Building a superpotential for a Cornell potential with a softened coupling for charmonium, one function at a time

In the continuum in three dimensions, H = −0.625∇² + V(r), in GeV and GeV⁻¹, for two quarks of mass 1.6, with V(r) = −0.6(1 − e^(−r))/r + 0.16r. Bound the lowest level E with ℓ = 2 and with ℓ = 4 by factorizing H. Errors are relative to the kinetic energy.

Bounds are rounded outwards (lower ones down, upper ones up). Errors come from the printed numbers, unless stated otherwise.

For ℓ = 2 and any φ(r), let A = d/dr − 3/r + φ. On reduced radial functions H = 0.625A†A + L, where L = V + 0.625(φ′ + 6φ/r − φ²), so E ≥ inf L (Barta), as A†A ≥ 0. If the solution of Au = 0 has a finite norm and energy, it gives the upper bound ⟨L⟩. Maximizing inf L is a convex problem. Of 32 candidate terms, each step adds the one that does best and can be rounded and proved in interval arithmetic, with near ties going to the shorter formula. A few of the others, picked by rank, are compared with it, using unrounded and uncertified optima. The tables give each step's bounds, L at a few radii, and the time to round and prove the lower bound. Errors are measured from the middle of the node count's interval.

1. Alone, √r leaves an error of 5.1%. Using √(1 + r) instead would make it 1.6 times as large, and using r/√(4 + r²) instead would make it 2.9 times as large. With φ = 0.4√r, L = −0.6/r + 1.625/√r + 0.06r + 0.6e^(−r)/r ≥ 0.903, tightest at r ≈ 4.4. Here u = r³ exp(−4r^(3/2)/15).
2. Adding r/√(100 + r²) removes 95% of the error. That gain would be 98% as large with r/(4 + r²), under 1% with a constant and under 1% with 1/r. With φ = 0.22√r + 0.8986r/√(100 + r²), L = −0.6/r + 0.89375/√r + 0.12975r + 3.931375/√(100 + r²) − 0.247115r^(3/2)/√(100 + r²) − 0.504676225r²/(100 + r²) + 0.6e^(−r)/r − 0.561625r²/(100 + r²)^(3/2) ≥ 0.9226, tightest at r ≈ 2.8 and 5.5. Here u = r³ exp(−11r^(3/2)/75 − 0.8986√(100 + r²)).
3. Adding r e^(−0.5r) removes 54% of the error. That gain would be 59% as large with r/√(1 + r²), under 1% with 1/(2 + r) and under 1% with 1/r. With φ = 0.005√r + 1.829r/√(100 + r²) + 0.1533r e^(−0.5r), φ′ = 0.0025/√r + 182.9/(100 + r²)^(3/2) + 0.07665(2 − r)e^(−0.5r) and L ≥ 0.92318, tightest at r ≈ 2.8 and 5.0.
4. Adding r/√(1 + r²) removes 75% of the error. That gain would be 33% as large with r e^(−0.01r²). With φ = 0.3√r + 0.95r/√(100 + r²) + 0.1469r e^(−0.5r) − 0.26713r/√(1 + r²), φ′ = 0.15/√r + 95/(100 + r²)^(3/2) + 0.07345(2 − r)e^(−0.5r) − 0.26713/(1 + r²)^(3/2) and L ≥ 0.92355, tightest at r ≈ 3.7 and 6.2.

A validated node count gives 0.923674137 < E < 0.923674138, with a kinetic energy near 0.403.
step | lower | error | upper | error | L(2) | L(2.9) | L(4.1) | L(5.5) | L(8) | time
1 | 0.903 | 5.1% | 0.9249 | 0.30% | 1.010 | 0.933 | 0.905 | 0.914 | 0.980 | 10 ms
2 | 0.9226 | 0.27% | 0.9236841 | 0.0025% | 0.9275 | 0.9226 | 0.9233 | 0.9226 | 0.9353 | 80 ms
3 | 0.92318 | 0.12% | 0.9236835 | 0.0023% | 0.92365 | 0.92318 | 0.92331 | 0.92335 | 0.9384 | 0.1 s
4 | 0.92355 | 0.031% | 0.92367462 | 0.00012% | 0.92360 | 0.92362 | 0.92357 | 0.92360 | 0.92518 | 0.2 s

Refitting without one term multiplies the final unrounded error by 6.5 (√r), 7.3 (r/√(100 + r²)), 6.2 (r e^(−0.5r)) and 4.1 (r/√(1 + r²)). At step 4 the dual optimum (uncertified), the lowest-energy distribution that these terms can't rule out, puts probabilities 0.11, 0.62 and 0.27 at r ≈ 2.0, 3.8 and 6.0. Its ⟨r⟩ ≈ 4.20 and ⟨V⟩ ≈ 0.520 compare with the true 4.20 and 0.521.

For ℓ = 4, L = V + 0.625(φ′ + 10φ/r − φ²).

1. Alone, √r leaves an error of 3.6%. Using r e^(−0.1r) instead would make it 1.5 times as large, and using √(2 + r) instead would make it 1.7 times as large. With φ = 0.38√r, L = −0.6/r + 2.49375/√r + 0.06975r + 0.6e^(−r)/r ≥ 1.336, tightest at r ≈ 5.9. Here u = r⁵ exp(−19r^(3/2)/75).
2. Adding r/(400 + r²) removes 95% of the error. That gain would be 99% as large with r/√(400 + r²). With φ = 0.182√r + 34.54r/(400 + r²), L = −0.6/r + 1.194375/√r + 0.1392975r + 237.4625/(400 + r²) − 7.85785r^(3/2)/(400 + r²) + 0.6e^(−r)/r − 788.80725r²/(400 + r²)² ≥ 1.35381, tightest at r ≈ 3.8 and 6.7. Here u = r⁵ (400 + r²)^(−17.27) exp(−91r^(3/2)/750).
3. Adding r e^(−0.0025r²) removes 58% of the error. That gain would be 79% as large with r/√(400 + r²). With φ = 0.188√r + 79r/(400 + r²) − 0.11403r e^(−0.0025r²), φ′ = 0.094/√r − 79(20 + r)(r − 20)/(400 + r²)² + 0.00057015(r² − 200)e^(−0.0025r²) and L ≥ 1.3543, tightest at r ≈ 4.3 and 7.0.

A validated node count gives 1.35465661 < E < 1.35465662, with a kinetic energy near 0.522.
step | lower | error | upper | error | L(3) | L(4.5) | L(5.8) | L(7.3) | L(10) | time
1 | 1.336 | 3.6% | 1.3558 | 0.22% | 1.459 | 1.358 | 1.337 | 1.350 | 1.426 | 20 ms
2 | 1.35381 | 0.16% | 1.354672 | 0.0029% | 1.35575 | 1.35414 | 1.35410 | 1.35417 | 1.3731 | 60 ms
3 | 1.3543 | 0.068% | 1.3546583 | 0.00032% | 1.35801 | 1.35432 | 1.35447 | 1.35434 | 1.35977 | 0.1 s

At step 3 the dual optimum (uncertified), the lowest-energy distribution that these terms can't rule out, puts probabilities 0.4052, 0.5945 and 0.0003 at r ≈ 4.28, 6.96 and 25.1. Its ⟨r⟩ ≈ 5.88 and ⟨V⟩ ≈ 0.833 compare with the true 5.88 and 0.833.

These factorizations alone put the excitation energy between 0.43062 and 0.43111.